⁶¹Ni in the p3/2–f5/2–p1/2–g9/2 shell model with a quadrupole force

⁶¹Ni is modelled as five neutrons outside an inert ⁵⁶Ni core, in the finite basis of the orbits 1p3/2, 0f5/2, 1p1/2 and 0g9/2 at ε = 0, 0.8, 1.1 and 3.5 MeV. They interact only through the force −0.1 MeV·(r₁r₂/b²)² P₂(cos θ₁₂) between distinct nucleons, for oscillator orbitals of length b. Bound the ground-state energy E, the lowest of 2,293 levels.

After allowing for any numerical error, bounds are rounded outwards (lower ones down, upper ones up). Gaps come from the printed numbers.

Some diagonal elements of the interaction V, in MeV:
p3/2–p3/2, J = 0, 2: −0.41, 0.24
p3/2–f5/2, J = 1…4: −0.30, −0.01, 0.31, −0.08
p3/2–p1/2, J = 1, 2: 0.41, 0.08
f5/2–f5/2, J = 0, 2, 4: −0.46, −0.05, 0.23
f5/2–p1/2, J = 2, 3: −0.06, 0.28
p1/2–p1/2, J = 0: 0
Between J = 0 pairs in p3/2, f5/2, p1/2, g9/2, V ≈ [−0.41, −0.10, −0.57, 0; −0.10, −0.46, −0.48, 0; −0.57, −0.48, 0, 0; 0, 0, 0, −0.73].

Average over all determinants of (p3/2)⁴ (f5/2)¹. Pair counts times means of the unrounded V are 6·0.135 for p3/2–p3/2 and 4·0.020 for p3/2–f5/2. With Σε = 0.8, this centroid, which E can't exceed, is about 1.69.

H is the sum over 10 pairs of V + (ε₁ + ε₂)/4, whose lowest eigenvalues are at least −0.808 (J = 0⁺), −0.430 (J = 2⁺), −0.101 (J = 1⁺) and −0.089 (J = 0⁺). So E ≥ 10·(−0.808) ≥ −8.08. By Sasaki's bound one pair state holds at most (5 − 1)/2 = 2 pairs, so filling the multiplets gives E ≥ 2·(−0.808) + 8·(−0.430) ≥ −5.06.

Minimizing ⟨H⟩ over two-body density matrices that obey necessary conditions gives a lower bound. Coupled to good angular momentum, the matrix has 65 entries. D, Q and G require ⟨O†O⟩ ≥ 0 for O = aa, a†a† and a†a, and T1 and T2 require ⟨O†O + OO†⟩ ≥ 0 for a†a†a† and a†a†a, in blocks labelled by the rank and parity of O. Where a row's optimum clearly violates a block not yet imposed, one is named.
conditions | blocks, largest size | E ≥ | gap | violated eigenvalue | time
D | 13, 6 | −8.08 | 1049% | G(1⁺): −2.3 | 20 ms
DQ | 26, 6 | −7.54 | 986% | G(1⁺): −1.5 | 40 ms
DG | 29, 9 | 0.05 | 93% | T2(1/2⁻): −0.21 | 70 ms
DQG | 42, 9 | 0.05 | 93% | T2(1/2⁻): −0.21 | 90 ms
+T1 | 63, 16 | 0.29 | 65% | T2(1/2⁻): −0.072 | 0.2 s
+T2 | 88, 50 | 0.39 | 53% | – | 1 s
From above, Hartree–Fock (0.2 s) gives 1.39 and diagonalization in the better parity sector (1,164 states, 50 ms) gives 0.84. So 0.39 ≤ E ≤ 0.84 MeV, with the lower bound from the +T2 row, whose own certificate isn't printed. Gaps to that upper bound are shares of 0.85 MeV, the trial state's gain below the centroid.

In the trial state, the DQG certificate's squares make up its gap of 0.79 MeV (G 66%, D 34%). Of its 16 G blocks, these matter most. Listed, from unrounded values, are the lowest eigenvalue at the DQ optimum, the MeV lost if the block is dropped, and its squares' value in the trial state.
block | eigenvalue | loss | value
(1⁺) | −1.50 | 1.4 | 0.42
(0⁺) | 0.00 | 0.069 | 0.05
(2⁺) | −1.50 | 0.019 | 0.05

The orbits' occupations (uncertified), and the number of pairs in the fullest J = 0 state, with I the total spin:
optimum | p3/2 | f5/2 | p1/2 | g9/2 | pairs | ⟨I²⟩
DQ | 2.00 | 2.00 | 1.00 | <0.001 | 10.00 | −77.3
DQG | 2.32 | 2.43 | 0.26 | <0.001 | 1.03 | 0.1
+T1 | 2.38 | 2.34 | 0.27 | <0.001 | 0.87 | 0.3
+T2 | 2.61 | 2.17 | 0.22 | <0.001 | 0.91 | 0.2
Hartree–Fock | 2.66 | 2.18 | 0.17 | 0 | 0.47 | 11.0
diagonalization | 2.60 | 2.23 | 0.17 | 0 | 0.61 | 3.8
The +T2 optimum is still no state, as an odd number of nucleons has ⟨I²⟩ ≥ 3/4.

The lowest level of each of these spins, with the same H, has these two lower bounds and upper bound:
I | DQG | +T2 | E ≤
1/2 | 0.07 | 0.41 | 0.99
3/2 | 0.16 | 0.51 | 0.84
5/2 | 0.34 | 0.67 | 1.08
7/2 | 0.59 | 0.92 | 1.56
9/2 | 0.92 | 1.24 | 1.83
11/2 | 1.32 | 1.64 | 2.40
13/2 | 1.80 | 2.13 | 3.22
These figures can't order I = 1/2 or 5/2 against I = 3/2. Above the I = 3/2 level, I = 7/2 lies at 0.08 to 1.05, I = 9/2 lies at 0.40 to 1.32 and I = 11/2 lies at 0.80 to 1.89 MeV, and I = 13/2 lies above it too.